Weighted clusters for the spin-1/2 J–Q model on the NiAs net, Q = 0.5

Spins 1/2 sit on the infinite NiAs net (octahedral and trigonal-prismatic sites). Its 3D cell has four sites (A1, A2, B1, B2), and B1(1,0,0) is B1 shifted by (1,0,0) cells. Each cell's twelve bonds are equivalent, with J = 1: A1–B1, A1–B1(1,0,0), A1–B1(0,−1,0), A1–B2, A1–B2(−1,0,0), A1–B2(0,1,0), A2–B1, A2–B1(1,0,0), A2–B1(0,−1,0), A2–B2(0,0,−1), A2–B2(−1,0,−1), A2–B2(0,1,−1).
H = Σ J Sᵢ·Sⱼ − Q Σ R counts each bond once, with Q = 0.5 and ħ = 1. Each cell has a term R on the rings A1–B1–A1(0,1,0)–B2(0,1,0), A1–B1(1,0,0)–A1(1,0,0)–B2, A1–B1(1,0,0)–A1(1,1,0)–B2(0,1,0), A2–B1–A2(0,1,0)–B2(0,1,−1), A2–B1(1,0,0)–A2(1,0,0)–B2(0,0,−1) and A2–B1(1,0,0)–A2(1,1,0)–B2(0,1,−1). On a ring 1–2–3–4, R = Π₁₂Π₃₄ + Π₁₄Π₂₃, with the singlet projector Πᵢⱼ = 1/4 − Sᵢ·Sⱼ. Bound the ground-state energy per site, e.

Bounds are rounded outwards (lower ones down, upper ones up). Gaps and percentages come from the printed numbers.

Let c be the mean of ⟨S·S⟩ over the bonds and r that of ⟨R⟩ over the rings. Then e = 3c − 0.75 r. One bond has S·S = −3/4, 1/4 at total spin 0, 1, with levels −0.75, 0.25. R lies between 0 and 3/2. Term by term, e ≥ −(9/2) × 0.75 = −3.3750.

Any state bounds e from above. These repeat a unit along the given cell vectors, perhaps with commuting or disjoint gates on top, so that interval arithmetic can evaluate them on the infinite lattice.
optimized unit | repeated by | e ≤
four unentangled spins | (1,0,0) (0,1,0) (0,0,1) | −1.125 + 10⁻⁶
one 16-site cluster | (2,2,0) (1,0,1) (1,0,−1) | −1.2667
one 16-site cluster joined by four 4-site gates | (1,2,0) (1,0,1) (1,0,−1) | −1.3252

For Anderson's cluster bound, spread one cell's total couplings, 12 for c and −3 for r, over the matching terms in a cluster, to make an operator W. Averaged over its symmetry copies, ⟨W⟩ = 4e in the ground state, so e ≥ λ/4 for its lowest eigenvalue λ. The weights can be tuned, and other terms added with weights that cancel over equivalent places, since neither changes that average. These are six of 45 clusters tried with tuned weights, each the best trade-off of bound and simplicity in its size range, except IV, picked as a weaker contrast:
I, B1 with four of its six neighbours and one further site: B1, A1, A2, A1(−1,0,0), A1(0,1,0), B2(−1,1,0)
II, B1 with its six neighbours and one further site: B1, A1, A2, A1(−1,0,0), A1(0,1,0), A2(−1,0,0), A2(0,1,0), B2(−1,1,−1)
III, B1 with its six neighbours and four further sites: B1, A1, A2, A1(−1,0,0), A1(0,1,0), A2(−1,0,0), A2(0,1,0), B2(−1,1,−1), B2(−1,0,−1), B2(0,1,−1), B2(−1,1,0)
IV, a hexagon with four of its 19 neighbours and one further site: A1, B1, A1(−1,0,0), B1(−1,−1,0), A1(−1,−1,0), B1(0,−1,0), B2(−1,0,0), A2, A2(−1,0,0), A2(−1,−1,0), B2(−1,0,−1)
V, A1 with its six neighbours and six further sites: A1, B1, B2, B1(1,0,0), B1(0,−1,0), B2(−1,0,0), B2(0,1,0), A1(1,0,0), A1(−1,0,0), A1(0,1,0), A1(0,−1,0), A1(1,1,0), A1(−1,−1,0)
VI, A1 with its six neighbours and eight further sites: A1, B1, B2, B1(1,0,0), B1(0,−1,0), B2(−1,0,0), B2(0,1,0), A2, A2(0,0,1), A1(1,0,0), A1(−1,0,0), A1(0,1,0), A1(0,−1,0), A1(1,1,0), A1(−1,−1,0)

The table has certified lower bounds on e, with the number of free weights in brackets. The gap is from a row's best bound to the best trial state's energy, relative to 1.2315, that state's depth below the infinite-temperature energy −0.09375.
cluster | sites | bonds | equal weights | tuned weights | added pair terms | added four-site terms | gap | seconds
I | 6 | 6 | −2.2035 | −1.8076 (3) | −1.7988 (4) | −1.7987 (5) | 38% | <0.1
II | 8 | 8 | −2.0106 | −1.5865 (4) | −1.5622 (10) | −1.5418 (53) | 18% | 0.3
III | 11 | 14 | −1.8497 | −1.5439 (9) | −1.5413 (25) | not run | 18% | 3
IV | 11 | 18 | −1.8163 | −1.7321 (1) | none free | none free | 33% | 0.2
V | 13 | 18 | −1.8049 | −1.5375 (1) | −1.5375 (2) | −1.5363 (10) | 17% | 2
VI | 15 | 24 | −1.6692 | −1.5329 (2) | −1.5297 (3) | not run | 17% | 12
On VI, tuned weights close 40% of the gap from −1.6692 and added pair terms 0.93%. The 8 sites of II beat the 11 of IV by 0.1903.

Number the sites of V from 1 to 13. Each row's terms share its weight evenly.
for | terms | equal weight | mean in a ground state of that W | tuned weight
c | 1–2, 1–3, 1–4, 1–5, 1–6, 1–7 | 4 | −0.289 | 15.6
c | 2–9, 2–10, 3–8, 3–11, 4–8, 4–12, 5–11, 5–13, 6–9, 6–13, 7–10, 7–12 | 8 | −0.428 | −3.6
r | 1–2–10–7, 1–4–8–3, 1–4–12–7, 9–2–1–6, 11–5–1–3, 13–5–1–6 | −3 | 0.878 | −3
Equal weights let c be −0.428 on 2–9 but −0.289 on the equivalent 1–2. Tuning gives these two terms the weights −0.30 and 2.6, and both means become −0.331 in a mixture of the tuned W's lowest states. For total Sᶻ = 1/2, 3/2, 5/2, 7/2, 9/2, W's lowest levels are −6.1499, −6.1472, −6.1412, −6.1274, −6.0985, and no other sector goes below the least of them. With these rounded weights, interval Cholesky factorization proves W ≥ −6.1499, so e ≥ −1.5375.

The best lower bound is the table's entry for VI with added pair terms, whose certificate isn't printed. So −1.5297 ≤ e ≤ −1.3252, which is 0.2002 to 0.4047 below the unentangled state's −1.125. Diagonalizing 20 sites with periods (1,2,0) (1,0,1) (1,−1,−1) gives an uncertified −1.4690.
uncertified mean | optimum of cluster VI | best trial state | difference × coefficient in e
c | −0.3272 | −0.2897 | 0.1125
r | 0.7305 | 0.6082 | 0.0917
The last column adds up to 0.2042, which differs from cluster VI's gap of 0.2045 owing to rounding.

Retuning cluster V, without added terms, at other values of Q gives these bounds, beside its uncertified means:
Q | e ≥ | c | r
−0.1 | −0.8943 | −0.33 | 0.69
0.1 | −1.1053 | −0.33 | 0.71
0.3 | −1.3202 | −0.33 | 0.72
0.7 | −1.7565 | −0.33 | 0.73
0.9 | −1.9767 | −0.33 | 0.74
1.3 | −2.4195 | −0.33 | 0.74
Used as a trial state at another Q, the original ground state has energy e + (−1.5 r)(Q − 0.5), which can't be below that row's bound. Since e ≤ −1.3252, Q = 1.3 gives r ≤ (−2.4195 + 1.3252)/(−1.2) ≤ 0.912 and Q = −0.1 gives r ≥ (−0.8943 + 1.3252)/0.9 ≥ 0.478.